The minimal polynomial of seven Pauli strings on two qubits

Each site has a spin ½ with Pauli matrices X, Y, Z, and a string is a product of these. Without writing a matrix, find the lowest eigenvalue E₀ of
  (a) H = 2X₁ + 3X₁X₂ + Y₁X₂ + Z₁Z₂ + Y₁Z₂ + 2X₁Y₂ + 3Y₁Y₂
  (b) H = −X₁ − X₁X₂ − Y₁X₂ − Z₁Z₂ − Y₁Z₂ + X₁Y₂ + Y₁Y₂
  (c) H = 2X₁ − X₁X₂ − Y₁X₂ + 3Z₁Z₂ + 3Y₁Z₂ − 4X₁Y₂ − 4Y₁Y₂

Bounds are rounded outwards (lower ones down, upper ones up). Percentages come from the rounded numbers as printed, and are rounded up.

(a) In H², only commuting pairs leave cross terms:
  2(2X₁)(3X₁X₂) = 12X₂
  2(2X₁)(2X₁Y₂) = 8Y₂
  2(3X₁X₂)(Z₁Z₂) = −6Y₁Y₂
  2(3X₁X₂)(Y₁Z₂) = 6Z₁Y₂
  2(3X₁X₂)(3Y₁Y₂) = −18Z₁Z₂
  2(Y₁X₂)(Z₁Z₂) = 2X₁Y₂
  2(Y₁X₂)(2X₁Y₂) = 4Z₁Z₂
  2(Z₁Z₂)(2X₁Y₂) = 4Y₁X₂
  2(Z₁Z₂)(3Y₁Y₂) = −6X₁X₂
  2(Y₁Z₂)(2X₁Y₂) = −4Z₁X₂
Multiplying on,
  H² = 29 + 12X₂ − 4Z₁X₂ − 14Z₁Z₂ + 8Y₂ + 6Z₁Y₂ − 6Y₁Y₂ + 2X₁Y₂ + 4Y₁X₂ − 6X₁X₂
  H³ = −42 + 110X₁ + 165X₁X₂ + 3Y₁X₂ + 75Z₁Z₂ + 55Y₁Z₂ + 68X₁Y₂ + 135Y₁Y₂ + 36Y₁ − 6Z₁Y₂ − 18X₁Z₂ + 4Y₂ − 2Z₁X₂ − 12X₂
  H⁴ = 1389 + 696X₂ − 232Z₁X₂ − 56Y₁Z₂ − 868Z₁Z₂ + 464Y₂ + 348Z₁Y₂ − 516Y₁Y₂ + 4X₁Y₂ − 112X₁ + 176Y₁X₂ − 516X₁X₂

Try H⁴ = a + bH + cH² + dH³. Four of the coefficients require
  Y₁: 36d = 0
  X₁: 2b + 110d = −112
  X₂: 12c − 12d = 696
  constant: a + 29c − 42d = 1389
The only solution is a = −293, b = −56, c = 58, d = 0, and it fits every string. No lower degree works, so the eigenvalues are exactly the roots of x⁴ − 58x² + 56x + 293. At x = −7.77 − u, it is u⁴ + 31.08u³ + 304.2374u² + 919.06…u + 1.13…, which has no zero for u ≥ 0, and at x = −7.76 it has the other sign, about −8.02. So the lowest root lies between −7.77 and −7.76.

For comparison, take the state (unnormalized, with Z = 1 on ↑):
  (1 − i)|↑↑⟩ + (5 + i)|↑↓⟩ − 5|↓↑⟩ − 2|↓↓⟩ on sites 1 and 2, with ⟨X₁⟩ = −10/19, ⟨X₁X₂⟩ = −18/19, ⟨X₁Y₂⟩ = ⟨Y₁Z₂⟩ = −14/57, ⟨Y₁X₂⟩ = 2/19, ⟨Y₁Y₂⟩ = −46/57, ⟨Z₁Z₂⟩ = −15/19
This gives ⟨H⟩ = 2·(−10/19) + 3·(−18/19) + 2/19 − 15/19 − 14/57 + 2·(−14/57) + 3·(−46/57) = −147/19 ≤ −7.7368. So −7.77 ≤ E₀ ≤ −7.76, and that state misses at most 0.43% of E₀.

(b) The cross terms are
  2(−X₁)(−X₁X₂) = 2X₂
  2(−X₁)(X₁Y₂) = −2Y₂
  2(−X₁X₂)(−Z₁Z₂) = −2Y₁Y₂
  2(−X₁X₂)(−Y₁Z₂) = 2Z₁Y₂
  2(−X₁X₂)(Y₁Y₂) = 2Z₁Z₂
  2(−Y₁X₂)(−Z₁Z₂) = 2X₁Y₂
  2(−Y₁X₂)(X₁Y₂) = −2Z₁Z₂
  2(−Z₁Z₂)(X₁Y₂) = −2Y₁X₂
  2(−Z₁Z₂)(Y₁Y₂) = 2X₁X₂
  2(−Y₁Z₂)(X₁Y₂) = 2Z₁X₂
Multiplying on,
  H² = 7 + 2X₂ + 2Z₁X₂ − 2Y₂ + 2Z₁Y₂ − 2Y₁Y₂ + 2X₁Y₂ − 2Y₁X₂ + 2X₁X₂
  H³ = −11X₁ − 13X₁X₂ − 9Y₁X₂ − 15Z₁Z₂ − 11Y₁Z₂ + 13X₁Y₂ + 9Y₁Y₂ − 4Y₁ − 2Z₁Y₂ + 4X₁Z₂ − 2Y₂ + 2Z₁X₂ − 2X₂
  H⁴ = 81 + 28X₂ + 28Z₁X₂ − 28Y₂ + 28Z₁Y₂ − 28Y₁Y₂ + 28X₁Y₂ − 28Y₁X₂ + 28X₁X₂

Try H⁴ = a + bH + cH² + dH³. Four of the coefficients require
  Y₁: −4d = 0
  constant: a + 7c = 81
  X₁: −b − 11d = 0
  X₂: 2c − 2d = 28
The only solution is a = −17, b = 0, c = 14, d = 0, which fits every string and gives x⁴ − 14x² + 17. The largest x² is 7 + 4√2 ≈ 12.6569, so E₀ = −√(7 + 4√2).

For comparison, take the state:
  7|↑↑⟩ + (3 + i)|↑↓⟩ + (1 + 3i)|↓↑⟩ + (7 − i)|↓↓⟩ on sites 1 and 2, with ⟨X₁⟩ = 54/119, ⟨X₁X₂⟩ = 110/119, ⟨X₁Y₂⟩ = −30/119, ⟨Y₁X₂⟩ = 2/119, ⟨Y₁Y₂⟩ = −86/119, ⟨Y₁Z₂⟩ = 62/119, ⟨Z₁Z₂⟩ = 79/119
This gives ⟨H⟩ = −54/119 − 110/119 − 2/119 − 79/119 − 62/119 − 30/119 − 86/119 = −423/119 ≤ −3.5546. So −3.5577 ≤ E₀ ≤ −3.5576, and that state misses at most 0.088% of E₀.

(c) The cross terms are
  2(2X₁)(−X₁X₂) = −4X₂
  2(2X₁)(−4X₁Y₂) = −16Y₂
  2(−X₁X₂)(3Z₁Z₂) = 6Y₁Y₂
  2(−X₁X₂)(3Y₁Z₂) = −6Z₁Y₂
  2(−X₁X₂)(−4Y₁Y₂) = −8Z₁Z₂
  2(−Y₁X₂)(3Z₁Z₂) = −6X₁Y₂
  2(−Y₁X₂)(−4X₁Y₂) = 8Z₁Z₂
  2(3Z₁Z₂)(−4X₁Y₂) = −24Y₁X₂
  2(3Z₁Z₂)(−4Y₁Y₂) = 24X₁X₂
  2(3Y₁Z₂)(−4X₁Y₂) = 24Z₁X₂
Multiplying on,
  H² = 56 − 4X₂ + 24Z₁X₂ − 16Y₂ − 6Z₁Y₂ + 6Y₁Y₂ − 6X₁Y₂ − 24Y₁X₂ + 24X₁X₂
  H³ = 180X₁ − 100X₁X₂ − 74Y₁X₂ + 372Z₁Z₂ + 270Y₁Z₂ − 400X₁Y₂ − 296Y₁Y₂ + 68Y₁ + 72Z₁Y₂ − 102X₁Z₂ − 12Y₂ + 18Z₁X₂ + 48X₂
  H⁴ = 5244 − 448X₂ + 2688Z₁X₂ − 1792Y₂ − 672Z₁Y₂ + 672Y₁Y₂ − 672X₁Y₂ − 2688Y₁X₂ + 2688X₁X₂

Try H⁴ = a + bH + cH² + dH³. Four of the coefficients require
  Y₁: 68d = 0
  constant: a + 56c = 5244
  X₁: 2b + 180d = 0
  X₂: −4c + 48d = −448
The only solution is a = −1028, b = 0, c = 112, d = 0, which fits every string and gives x⁴ − 112x² + 1028. The largest x² is 56 + 2√527 ≈ 101.9130, so E₀ = −√(56 + 2√527).

For comparison, take the state:
  2i|↑↑⟩ + (4 + 3i)|↑↓⟩ + 5|↓↑⟩ − 2|↓↓⟩ on sites 1 and 2, with ⟨X₁⟩ = −8/29, ⟨X₁X₂⟩ = ⟨Y₁Y₂⟩ = 20/29, ⟨X₁Y₂⟩ = 19/29, ⟨Y₁X₂⟩ = −11/29, ⟨Y₁Z₂⟩ = −16/29, ⟨Z₁Z₂⟩ = −21/29
This gives ⟨H⟩ = 2·(−8/29) − 20/29 + 11/29 + 3·(−21/29) + 3·(−16/29) − 4·(19/29) − 4·(20/29) = −292/29 ≤ −10.0689. So −10.0952 ≤ E₀ ≤ −10.0951, and that state misses at most 0.27% of E₀.